Shooting with a truncated series for a linear-plus-quadratic potential in two dimensions

A particle in two dimensions has H = −∇² + V with V = r² + r/4 (ħ²/2m = 1). E₀ is its lowest energy with angular momentum ℓ = 1. Enclose E₀ with a few terms of a Taylor series.

Bounds are rounded outwards (lower ones down, upper ones up). Gaps and percentages come from the rounded numbers as printed.

Writing ψ = re^(iθ)f(r) makes f a radial function in 4 dimensions, with ∇²f = f″ + 3f′/r and weight r³.

Solve (H − E)Pφ = 0 by a series P = Σcₙrⁿ with c₀ = 1, and cut it off, leaving (H − E)Pφ = Rφ. If P > 0 and R ≥ 0, Barta's inequality gives E₀ ≥ E. If R ≤ 0 up to a first zero of P, then Pφ cut off there is a trial state, and E₀ ≤ E.

With E = 11/3 and φ = e^(−2r), n(n + 2)cₙ = (4n + 2)cₙ₋₁ − (23/3)cₙ₋₂ + (1/4)cₙ₋₃ + cₙ₋₄. So c₁ = 6/3 = 2 and c₂ = (20 − 23/3)/8 = 37/24. Stopping there,
  P = 37r²/24 + 2r + 1 > 0
  R = 37r⁴/24 + 229r³/96 − 743r²/72 + 13r/2 = (37/24)r²(r − 1)² + (175/32)r(r − 244/225)² + 139r/2025 ≥ 0
so E₀ ≥ 11/3 > 3.66.

With E = 6 and φ = e^(−3r/2), n(n + 2)cₙ = (3n + 3/2)cₙ₋₁ − (33/4)cₙ₋₂ + (1/4)cₙ₋₃ + cₙ₋₄. So c₁ = (9/2)/3 = 3/2, c₂ = (45/4 − 33/4)/8 = 3/8 and c₃ = (63/16 − 99/8 + 1/4)/15 = −131/240. Stopping there,
  P(3) = 1 + 9/2 + 27/8 − 1179/80 < 0
  −R = 131r⁵/240 − 229r⁴/960 − 1951r³/320 + 727r²/80 = r²(r − 2)²(131r/240 + 1627/960) + r²(3 − r)(721/960 − r/4) + 53r²/960 ≥ 0 up to r = 3
so E₀ ≤ 6.

With E = 5 and φ = e^(−2r), n(n + 2)cₙ = (4n + 2)cₙ₋₁ − 9cₙ₋₂ + (1/4)cₙ₋₃ + cₙ₋₄. So c₁ = 6/3 = 2, c₂ = (20 − 9)/8 = 11/8, c₃ = (77/4 − 18 + 1/4)/15 = 1/10 and c₄ = (9/5 − 99/8 + 1/2 + 1)/24 = −121/320. Stopping there,
  P(3) = 1 + 6 + 99/8 + 27/10 − 9801/320 < 0
  −R = 121r⁶/320 − 7r⁵/1280 − 1537r⁴/320 + 55r³/8 = r³(r − 2)²(121r/320 + 1769/1280) + r³(3 − r)(33/80 − r/8) + 7r³/64 ≥ 0 up to r = 3
so E₀ ≤ 5.

So 3.66 ≤ E₀ ≤ 5.00, a gap of 31% of the height above the bottom of the well. Numerically (uncertified) E₀ ≈ 4.329. On the same scale the lower bound misses it by 15%, and the upper bounds 6.00 and 5.00 by 39% and 16%.